A sum of squares for two coupled anharmonic coordinates

(a) A particle in two dimensions has H = −∇² + V with V = x⁴ + 9y⁴ − x²y/4 − xy²/4 + x²/2 (ħ²/2m = 1). E₀ is its lowest energy. Enclose E₀ between a sum of squares and a Gaussian.
(b) As in (a), with V = 2x⁴ + 9y⁴ − x²y/4 − xy²/4 + x²/2.
(c) As in (a), with V = 4x⁴ + 9y⁴ − x²y/4 − xy²/4 + x²/2.

Bounds are rounded outwards (lower ones down, upper ones up). Gaps and percentages come from the rounded numbers as printed.

(a) For any real vector field W, H = ΣAᵢ†Aᵢ + U with Aᵢ = ∂ᵢ + Wᵢ and U = V + div W − |W|². So E₀ ≥ min U.

W = (3x/2, 3y/2) has div W = 3 and |W|² = 9x²/4 + 9y²/4, so
  U = x⁴ + 9y⁴ − x²y/4 − xy²/4 − 7x²/4 − 9y²/4 + 3
    = (x² − y²/4 − y/8 − 7/8)² + (143/16)(y² − y/286 − 47/286)² + (1/2)(xy − y/4)² + (929/4576)(y − 524/929)² + 3583/1858
and E₀ ≥ 3583/1858 > 1.92.

W = (x, 2y) has div W = 3 and |W|² = x² + 4y², so
  U = x⁴ + 9y⁴ − x²y/4 − xy²/4 − x²/2 − 4y² + 3
    = (x² − y²/8 − 3/8)² + (575/64)(y² − 139/575)² + (1/4)(xy − x/2 − y/2)² + (3/16)(x − y/3)² + y²/6 + 5369/2300
and E₀ ≥ 5369/2300 > 2.33.

Upper bound. Let ψ² be Gaussian with covariance C = [[α, κ], [κ, β]] and mean (x₀, y₀), so that its kinetic energy is tr C⁻¹/4. Here ⟨V⟩ = x₀⁴ + 6x₀²α + 3α² + 9y₀⁴ + 54y₀²β + 27β² − x₀²y₀/4 − x₀κ/2 − y₀α/4 − x₀y₀²/4 − x₀β/4 − y₀κ/2 + x₀²/2 + α/2. With α = 1/3, β = 1/6, κ = 0, x₀ = 0 and y₀ = 0, E₀ ≤ (3/4 + 3/2) + (1/3 + 3/4 + 1/6) = 7/2 = 3.5.

So 2.33 ≤ E₀ ≤ 3.50, a gap of 34% of the zero-point energy. Numerically (uncertified) E₀ ≈ 3.438. On the same scale the lower bounds 1.92 and 2.33 miss it by 44% and 32%, and the upper by 1.8%.

(b) W = (3x/2, 3y/2) has div W = 3 and |W|² = 9x²/4 + 9y²/4, so
  U = 2x⁴ + 9y⁴ − x²y/4 − xy²/4 − 7x²/4 − 9y²/4 + 3
    = 2(x² − y²/8 − y/16 − 7/16)² + (287/32)(y² − y/574 − 87/574)² + (1/2)(xy − y/4)² + (1937/9184)(y − 524/1937)² + 9281/3874
and E₀ ≥ 9281/3874 > 2.39.

W = (3x/2, 2y) has div W = 7/2 and |W|² = 9x²/4 + 4y², so
  U = 2x⁴ + 9y⁴ − x²y/4 − xy²/4 − 7x²/4 − 4y² + 7/2
    = 2(x² − y²/8 − 37/80)² + (287/32)(y² − 99/410)² + (1/2)(xy − x/4 − y/4)² + (11/160)(x − 5y/11)² + 3y²/55 + 2613/1025
and E₀ ≥ 2613/1025 > 2.54.

Upper bound. Here ⟨V⟩ = 2x₀⁴ + 12x₀²α + 6α² + 9y₀⁴ + 54y₀²β + 27β² − x₀²y₀/4 − x₀κ/2 − y₀α/4 − x₀y₀²/4 − x₀β/4 − y₀κ/2 + x₀²/2 + α/2. With α = 1/4, β = 1/6, κ = 0, x₀ = 0 and y₀ = 0, E₀ ≤ (1 + 3/2) + (3/8 + 3/4 + 1/8) = 15/4 = 3.75.

So 2.54 ≤ E₀ ≤ 3.75, a gap of 33% of the zero-point energy. Numerically (uncertified) E₀ ≈ 3.681. On the same scale the lower bounds 2.39 and 2.54 miss it by 35% and 31%, and the upper by 1.9%.

(c) W = (2x, 2y) has div W = 4 and |W|² = 4x² + 4y², so
  U = 4x⁴ + 9y⁴ − x²y/4 − xy²/4 − 7x²/2 − 4y² + 4
    = 4(x² − y²/32 − y/32 − 7/16)² + (2303/256)(y² − y/2303 − 558/2303)² + (1/4)(xy − y/2)² + (6765/36848)(y − 10/33)² + 355/132
and E₀ ≥ 355/132 > 2.68.

W = (3x/2, 2y) has div W = 7/2 and |W|² = 9x²/4 + 4y², so
  U = 4x⁴ + 9y⁴ − x²y/4 − xy²/4 − 7x²/4 − 4y² + 7/2
    = 4(x² − y²/16 − 1/4)² + (575/64)(y² − 8x/575 − 132/575)² + (1/2)(xy − x/4)² + (3993/18400)(x − 16/121)² + 61/22
and E₀ ≥ 61/22 > 2.77.

Upper bound. Here ⟨V⟩ = 4x₀⁴ + 24x₀²α + 12α² + 9y₀⁴ + 54y₀²β + 27β² − x₀²y₀/4 − x₀κ/2 − y₀α/4 − x₀y₀²/4 − x₀β/4 − y₀κ/2 + x₀²/2 + α/2. With α = 1/4, β = 1/6, κ = 0, x₀ = 0 and y₀ = 0, E₀ ≤ (1 + 3/2) + (3/4 + 3/4 + 1/8) = 33/8 < 4.13.

So 2.77 ≤ E₀ ≤ 4.13, a gap of 34% of the zero-point energy. Numerically (uncertified) E₀ ≈ 4.001. On the same scale the lower bounds 2.68 and 2.77 miss it by 33% and 31%, and the upper by 3.2%.